Three lower bounds compared for a sextic potential in three dimensions

(a) A particle in three dimensions has H = −∇² + V with V = r⁶ + r⁴ + r²/4 (ħ²/2m = 1). E₀ is its lowest energy with angular momentum ℓ = 1. Bound E₀ by a solvable potential, by a factorization and by Temple's inequality.
(b) As in (a), with V = r⁶ + r⁴ + r²/2.

Bounds are rounded outwards (lower ones down, upper ones up), and energy variances are rounded up. Gaps, percentages and ratios of misses come from the rounded numbers as printed.

(a) Writing ψ = rYf(r), with Y a spherical harmonic, makes f a radial function in 5 dimensions, with ∇²f = f″ + 4f′/r and weight r⁴.

The harmonic potential V₀ = 25r²/4 has levels eₙ = (5/2)(4n + 5). Since
  V − V₀ + 33/8 = r⁶ + r⁴ − 6r² + 33/8 = (r² − 1)²(r² + 1) + 2(r² − 5/4)² ≥ 0
min–max gives E₀ ≥ 25/2 − 33/8 = 67/8.

For real W(r), integrating ‖f′ + Wf‖² by parts gives H = A†A + U, with A = d/dr + W and U = V + div W − W², where div W = W′ + 4W/r (it is enough to treat f that vanish near r = 0). As A†A ≥ 0, E₀ ≥ inf U, and a number lies under U if the difference can be written with no negative term. With W = br³ + ar, U = (1 − b²)r⁶ + (1 − 2ab)r⁴ + (−a² + 7b + 1/4)r² + 5a, and inf U is largest near a = 1.95 and b = 0.641. For W = 13r³/20 + 39r/20,
  div W = 91r²/20 + 39/4 and W² = 169r⁶/400 + 507r⁴/200 + 1521r²/400
  U = 231r⁶/400 − 307r⁴/200 + 399r²/400 + 39/4
  U − 97/10 = 231r⁶/400 − 307r⁴/200 + 399r²/400 + 1/20 = (231/400)r²(r² − 4/3)² + (1/200)(r² − 35/12)² + 43/5760 ≥ 0
so E₀ ≥ 97/10 = 9.7.

Let E₁ be the next level in this sector. The harmonic potential V₀ = 9r² has levels eₙ = 3(4n + 5). Since
  V − V₀ + 61/8 = r⁶ + r⁴ − 35r²/4 + 61/8 = (r² − 3/2)²(r² + 2) + 2(r² − 5/4)² ≥ 0
min–max gives E₁ ≥ 27 − 61/8 = 155/8. If E₁ ≥ ρ, then (H − E₀)(H − ρ) ≥ 0, so a state of mean energy η < ρ and variance σ² gives Temple's bounds η − σ²/(ρ − η) ≤ E₀ ≤ η.

For f = φ = e^(−3r²/2), (H − 15)f = (r⁶ + r⁴ − 35r²/4)φ. Averaging over the normalized φ², ⟨rⁿ⁺²⟩/⟨rⁿ⟩ = (n + 5)/6, so ⟨r²⟩ = 5/6, ⟨r⁴⟩ = 35/36, ⟨r⁶⟩ = 35/24, ⟨r⁸⟩ = 385/144, ⟨r¹⁰⟩ = 5005/864 and ⟨r¹²⟩ = 25025/1728. Then
  (f, (H − 15)f) = ⟨r⁶ + r⁴ − 35r²/4⟩ = 35/24 + 35/36 − 175/24 = −175/36
  ‖(H − 15)f‖² = ⟨r¹² + 2r¹⁰ − 33r⁸/2 − 35r⁶/2 + 1225r⁴/16⟩ = 25025/1728 + 5005/432 − 4235/96 − 1225/48 + 42875/576 = 4445/144
so η = 15 − 175/36 = 365/36 and σ² = 4445/144 − (175/36)² = 2345/324. Thus E₀ ≥ 365/36 − (2345/324)/(155/8 − 365/36) = 711/76 > 9.35.

So 9.70 ≤ E₀ ≤ 10.14, a gap of 4.4% of the height above the bottom of the well. Numerically (uncertified) E₀ ≈ 9.901. On the same scale the lower bounds 8.37, 9.70 and 9.35 miss it by 15%, 2.0% and 5.6%, and the upper by 2.4%. Here the factorization comes 0.551/0.201 ≈ 2.7 times closer than Temple's inequality.

(b) The harmonic potential V₀ = 25r²/4 has levels eₙ = (5/2)(4n + 5). Since
  V − V₀ + 19/5 = r⁶ + r⁴ − 23r²/4 + 19/5 = r²(r² − 1)² + 3(r² − 9/8)² + 1/320 ≥ 0
min–max gives E₀ ≥ 25/2 − 19/5 = 87/10.

With W = br³ + ar, U = (1 − b²)r⁶ + (1 − 2ab)r⁴ + (−a² + 7b + 1/2)r² + 5a, and inf U is largest near a = 1.99 and b = 0.631. For W = 3r³/5 + 2r,
  div W = 21r²/5 + 10 and W² = 9r⁶/25 + 12r⁴/5 + 4r²
  U = 16r⁶/25 − 7r⁴/5 + 7r²/10 + 10
  U − 248/25 = 16r⁶/25 − 7r⁴/5 + 7r²/10 + 2/25 = (16/25)r²(r² − 9/8)² + (1/25)(r² − 11/8)² + 7/1600 ≥ 0
so E₀ ≥ 248/25 = 9.92.

The harmonic potential V₀ = 9r² has levels eₙ = 3(4n + 5). Since
  V − V₀ + 29/4 = r⁶ + r⁴ − 17r²/2 + 29/4 = r²(r² − 3/2)² + 4(r² − 43/32)² + 7/256 ≥ 0
min–max gives E₁ ≥ 27 − 29/4 = 79/4.

For f = φ = e^(−3r²/2), (H − 15)f = (r⁶ + r⁴ − 17r²/2)φ. Averaging over the normalized φ², ⟨rⁿ⁺²⟩/⟨rⁿ⟩ = (n + 5)/6, so ⟨r²⟩ = 5/6, ⟨r⁴⟩ = 35/36, ⟨r⁶⟩ = 35/24, ⟨r⁸⟩ = 385/144, ⟨r¹⁰⟩ = 5005/864 and ⟨r¹²⟩ = 25025/1728. Then
  (f, (H − 15)f) = ⟨r⁶ + r⁴ − 17r²/2⟩ = 35/24 + 35/36 − 85/12 = −335/72
  ‖(H − 15)f‖² = ⟨r¹² + 2r¹⁰ − 16r⁸ − 17r⁶ + 289r⁴/4⟩ = 25025/1728 + 5005/432 − 385/9 − 595/24 + 10115/144 = 16555/576
so η = 15 − 335/72 = 745/72 and σ² = 16555/576 − (335/72)² < 7.1. Thus E₀ ≥ 745/72 − 7.1/(79/4 − 745/72) > 9.59.

So 9.92 ≤ E₀ ≤ 10.35, a gap of 4.2% of the height above the bottom of the well. Numerically (uncertified) E₀ ≈ 10.127. On the same scale the lower bounds 8.70, 9.92 and 9.59 miss it by 14%, 2.0% and 5.3%, and the upper by 2.2%. Here the factorization comes 0.537/0.207 ≈ 2.6 times closer than Temple's inequality.